A wire network of nine cells at flux 2/5 per square

· 1 1 2 · ·
· 3 4 5 · ·
· · 6 6 6 6
7 6 6 8 9 ·

Equal digits mark the unit squares of one cell, and thin wires follow the cells' outlines. With f = 2/5 flux quanta per square, bound the lowest eigenvalue λ of (−i d/ds − a)², where a is the vector potential along a wire and junctions are Kirchhoff. In a superconductor, λ sets the Little–Parks shift of Tc.

Bounds are rounded outwards (lower ones down, upper ones up). Percentages come from the printed bounds.

From the picture's lower left corner, the junctions are at A(3, 4), B(1, 3), C(2, 3), D(3, 3), E(4, 3), F(2, 2), G(3, 2), H(4, 2), I(1, 1), J(4, 1), K(5, 1), L(1, 0), M(3, 0), N(4, 0). A ring of length P whose flux is δ from an integer costs at least (2πδ/P)². Share out each wire's kinetic energy among rings:

cells enclosed | wires | P | flux | level | share | share×level ≥
1 | AB AD BC CD | 6 | 4/5 | π²/225 | 1/2 | 0.0219
2 | AD AE DE | 4 | 2/5 | π²/25 | 1/6 | 0.0657
3 | BC BF CF | 4 | 2/5 | π²/25 | 1/6 | 0.0657
4 | CD CF DG FG | 4 | 2/5 | π²/25 | 1/6 | 0.0657
5 | DE DG EH GH | 4 | 2/5 | π²/25 | 1/6 | 0.0657
6 | FG FI GH HK IL JK JM LM | 14 | 12/5 | 4π²/1225 | 5/6 | 0.0268
7 | IL IL′ | 4 | 2/5 | π²/25 | 1/6 | 0.0657
8 | JM JN MN | 4 | 2/5 | π²/25 | 1/6 | 0.0657
9 | JK JN KN | 4 | 2/5 | π²/25 | 1/6 | 0.0657
1, 2, 3 | AB AE BF CD CF DE | 10 | 8/5 | 4π²/625 | 1/6 | 0.0105
4, 5, 6, 7, 8, 9 | CD CF DE EH FI HK IL′ KN LM MN | 18 | 22/5 | 4π²/2025 | 1/6 | 0.0032

No wire's shares may exceed 1 in all, and each wire collects share×level from every ring through it. The phase θ is for later.

wire | cells beside it | ℓ | θ = 2πf∫x dy | share used | cost per probability
AB | 1 | 3 | −4π/5 | 2/3 | 0.0219 + 0.0105 = 0.0324
AD | 1, 2 | 1 | −12π/5 | 2/3 | 0.0219 + 0.0657 = 0.0876
AE | 2 | 2 | −16π/5 | 1/3 | 0.0657 + 0.0105 = 0.0762
BC | 1, 3 | 1 | 0 | 2/3 | 0.0219 + 0.0657 = 0.0876
BF | 3 | 2 | −4π/5 | 1/3 | 0.0657 + 0.0105 = 0.0762
CD | 1, 4 | 1 | 0 | 1 | 0.0219 + 0.0657 + 0.0105 + 0.0032 = 0.1013
CF | 3, 4 | 1 | −8π/5 | 2/3 | 0.0657 + 0.0657 + 0.0105 + 0.0032 = 0.1451
DE | 2, 5 | 1 | 0 | 2/3 | 0.0657 + 0.0657 + 0.0105 + 0.0032 = 0.1451
DG | 4, 5 | 1 | −12π/5 | 1/3 | 0.0657 + 0.0657 = 0.1314
EH | 5 | 1 | −16π/5 | 1/3 | 0.0657 + 0.0032 = 0.0689
FG | 4, 6 | 1 | 0 | 1 | 0.0657 + 0.0268 = 0.0925
FI | 6 | 2 | −8π/5 | 1 | 0.0268 + 0.0032 = 0.0300
GH | 5, 6 | 1 | 0 | 1 | 0.0657 + 0.0268 = 0.0925
HK | 6 | 4 | −24π/5 | 1 | 0.0268 + 0.0032 = 0.0300
IL | 6, 7 | 1 | −4π/5 | 1 | 0.0268 + 0.0657 = 0.0925
IL′ | 7 | 3 | 0 | 1/3 | 0.0657 + 0.0032 = 0.0689
JK | 6, 9 | 1 | 0 | 1 | 0.0268 + 0.0657 = 0.0925
JM | 6, 8 | 2 | −12π/5 | 1 | 0.0268 + 0.0657 = 0.0925
JN | 8, 9 | 1 | −16π/5 | 1/3 | 0.0657 + 0.0657 = 0.1314
KN | 9 | 2 | −4π | 1/3 | 0.0657 + 0.0032 = 0.0689
LM | 6 | 2 | 0 | 1 | 0.0268 + 0.0032 = 0.0300
MN | 8 | 1 | 0 | 1/3 | 0.0657 + 0.0032 = 0.0689

The cheapest wire bounds the whole, so λ ≥ 0.0300, set by FI, HK and LM. From above, London's trial state has constant modulus. If its phase winds (1, 0, 0, 0, 1, 3, 0, 0, 0) times around the cells, its loop currents 2πj obey Kirchhoff's equations, with lengths as resistances and winding − flux as the source:

6j₁ − j₂ − j₃ − j₄ = 1 − 4/5
−j₁ + 4j₂ − j₅ = −2/5
−j₁ + 4j₃ − j₄ = −2/5
−j₁ − j₃ + 4j₄ − j₅ − j₆ = −2/5
−j₂ − j₄ + 4j₅ − j₆ = 1 − 2/5
−j₄ − j₅ + 14j₆ − j₇ − 2j₈ − j₉ = 3 − 12/5
−j₆ + 4j₇ = −2/5
−2j₆ + 4j₈ − j₉ = −2/5
−j₆ − j₈ + 4j₉ = −2/5

Thus j ≈ (−0.02026, −0.07889, −0.13259, −0.11009, 0.10470, 0.00779, −0.09805, −0.12866, −0.13022), and Σj×(right side) ≈ 0.3348. Times 4π², over the total length 35, this gives λ ≤ 0.3777. The windings (1, 0, 0, 1, 0, 3, 0, 0, 0) give the next-lowest value, 0.3782.

Solving on each wire gives an exact count. The levels below k² number Σ⌊kℓ/π⌋ plus the negative pivots of the Hermitian matrix with diagonal Σ cot kℓ and off-diagonals −Σexp(iθ)/sin kℓ.

Here every kℓ is below π, so only the pivots count.

k | pivots, A to N | count
0.4822 | 2.73, 2.36, 3.76, 4.03, 3.23, 3.64, 3.81, 1.22, 2.19, 4.51, 0.234, 1.61, 1.15, 0.00012 | 0
0.4823 | 2.73, 2.36, 3.76, 4.03, 3.23, 3.63, 3.81, 1.22, 2.18, 4.51, 0.231, 1.60, 1.14, −0.047 | 1

The count gives 0.232516 ≤ λ ≤ 0.232614. The rings reach 13% of that upper bound, and London's exceeds it by 62%.

The three methods at this and other fields:

flux f | rings' bound, best shares | λ | London's bound | windings
1/16 | 0.0212 | 0.0396 to 0.0397 | 0.0420 | (0, 0, 0, 0, 0, 1, 0, 0, 0)
1/8 | 0.0246 | 0.0562 to 0.0563 | 0.0812 | (0, 0, 0, 0, 0, 1, 0, 0, 0)
3/16 | 0.0435 | 0.112 to 0.113 | 0.162 | (1, 0, 0, 0, 0, 1, 0, 0, 0)
1/4 | 0.0454 | 0.154 to 0.155 | 0.190 | (1, 0, 0, 0, 0, 2, 0, 0, 0)
3/8 | 0.0277 | 0.225 to 0.226 | 0.354 | (1, 0, 0, 0, 1, 3, 0, 0, 0)
2/5 | 0.0312 | 0.232516 to 0.232614 | 0.378 | (1, 0, 0, 0, 1, 3, 0, 0, 0)
1/2 | 0.0486 | 0.224 to 0.225 | 0.393 | (1, 0, 1, 0, 1, 3, 1, 0, 1)